Lattice gas on a chain with the infinite-range repulsion 64(1/2)ʳ, altered at short range

Each site of an infinite chain holds at most one classical particle, and every pair at distance r costs V(r) = 64(1/2)ʳ, except that V(3) = 4 and V(4) = 8. Bound the least energy per site, E₀, over all configurations of density θ = 3/11, 4/9, 7/11 or 3/4.

Bounds, including those on the terms of a sum, are rounded outwards (lower ones down, upper ones up). Gaps come from the printed bounds.

Number the particles along the chain. The distance from one to its k-th successor is an integer with mean k/θ. If a potential U is convex, Jensen's inequality says that it costs least when that distance takes only the two nearest integers. Summing over k gives Hubbard's lower bound.

Here V = 32, 16, 4, 8, 2, 1, … is not convex, as its second difference is −10 at r = 4. The greatest convex U below V differs from it in U(4) = 3.

Another bound treats distances below R exactly, by a linear program over the frequencies of R-site windows. The positive tail can be dropped, or kept as a convex potential by extending it linearly inwards. For R = 5 the extension is 6, 5, 4 and 3 at r = 1, 2, 3 and 4, which leaves 26, 11, 0 and 5 for the windows. Hubbard's bound on the convex part is then added to theirs.

At θ = 3/11, k = 1 to 3 cost at least (U(3) + 2U(4))/3 ≥ 3.33333, (2U(7) + U(8))/3 ≥ 0.41666 and U(11) = 0.03125 per particle. Each further 3 in k adds 11 to the distances, and all those terms add at least 0.00282. The sum, times θ, gives E₀ ≥ 1.0320. The most even pattern, 10010001000 repeated, has E ≤ 1.9412. Repeating 10010010000 does better, with E ≤ 1.0549. So Hubbard's bound leaves a gap of 2.2% of that energy. The table gives the lower bounds from windows, with their gaps.

R | tail dropped | tail kept
5 | 0.7272 (31%) | 1.0320 (2.2%)
6 | 0.8484 (20%) | 1.0320 (2.2%)
8 | 1.0000 (5.2%) | 1.0547 (0.019%)
10 | 1.0454 (0.90%) | 1.0547 (0.019%)

So 1.0547 ≤ E₀ ≤ 1.0549.

At θ = 4/9, k = 1 to 4 cost at least (3U(2) + U(3))/4 = 13, (U(4) + U(5))/2 = 2.5, (U(6) + 3U(7))/4 = 0.625 and U(9) = 0.125 per particle. Each further 4 in k adds 9 to the distances, and all those terms add at least 0.0347. The sum, times θ, gives E₀ ≥ 7.2376. The most even pattern, 101010100 repeated, has E ≤ 8.3488. Repeating 110100101001010010 does better, with E ≤ 7.5318. So Hubbard's bound leaves a gap of 3.9%.

R | tail dropped | tail kept
5 | 6.4444 (14%) | 7.4598 (0.96%)
6 | 7.2222 (4.1%) | 7.4876 (0.59%)
8 | 7.4166 (1.5%) | 7.5154 (0.22%)
10 | 7.5000 (0.42%) | 7.5293 (0.033%)

So 7.5293 ≤ E₀ ≤ 7.5318.

At θ = 7/11, k = 1 to 7 cost at least (3U(1) + 4U(2))/7 ≥ 22.8571, (6U(3) + U(4))/7 ≥ 3.8571, (2U(4) + 5U(5))/7 ≥ 2.2857, (5U(6) + 2U(7))/7 ≥ 0.8571, (U(7) + 6U(8))/7 ≥ 0.2857, (4U(9) + 3U(10))/7 ≥ 0.0982 and U(11) ≥ 0.0312 per particle. Each further 7 in k adds 11 to the distances, and all those terms add at least 0.0166. The sum, times θ, gives E₀ ≥ 19.274. The most even pattern, 11011011010 repeated, has E ≤ 20.639. No period of up to 18 sites does better. So Hubbard's bound leaves a gap of 6.6%.

R | tail dropped | tail kept
5 | 18.909 (8.4%) | 20.638 (0.0048%)
6 | 19.818 (4.0%) | 20.638 (0.0048%)
8 | 20.409 (1.1%) | 20.638 (0.0048%)
10 | 20.590 (0.24%) | 20.638 (0.0048%)

So 20.638 ≤ E₀ ≤ 20.639, which meet to within rounding.

At θ = 3/4, k = 1 to 3 cost at least (2U(1) + U(2))/3 ≥ 26.6666, (U(2) + 2U(3))/3 = 8 and U(4) = 3 per particle. Each further 3 in k adds 4 to the distances, and all those terms add at least 2.7555. The sum, times θ, gives E₀ ≥ 30.316. The most even pattern, 1110 repeated, has E ≤ 34.067. Repeating 11110110 does better, with E ≤ 32.818. So Hubbard's bound leaves a gap of 7.6%.

R | tail dropped | tail kept
5 | 30.500 (7.1%) | 32.816 (0.0061%)
6 | 31.666 (3.5%) | 32.816 (0.0061%)
8 | 32.500 (0.97%) | 32.816 (0.0061%)
10 | 32.750 (0.21%) | 32.816 (0.0061%)

So 32.816 ≤ E₀ ≤ 32.818.

The linear programs took 0.6 s.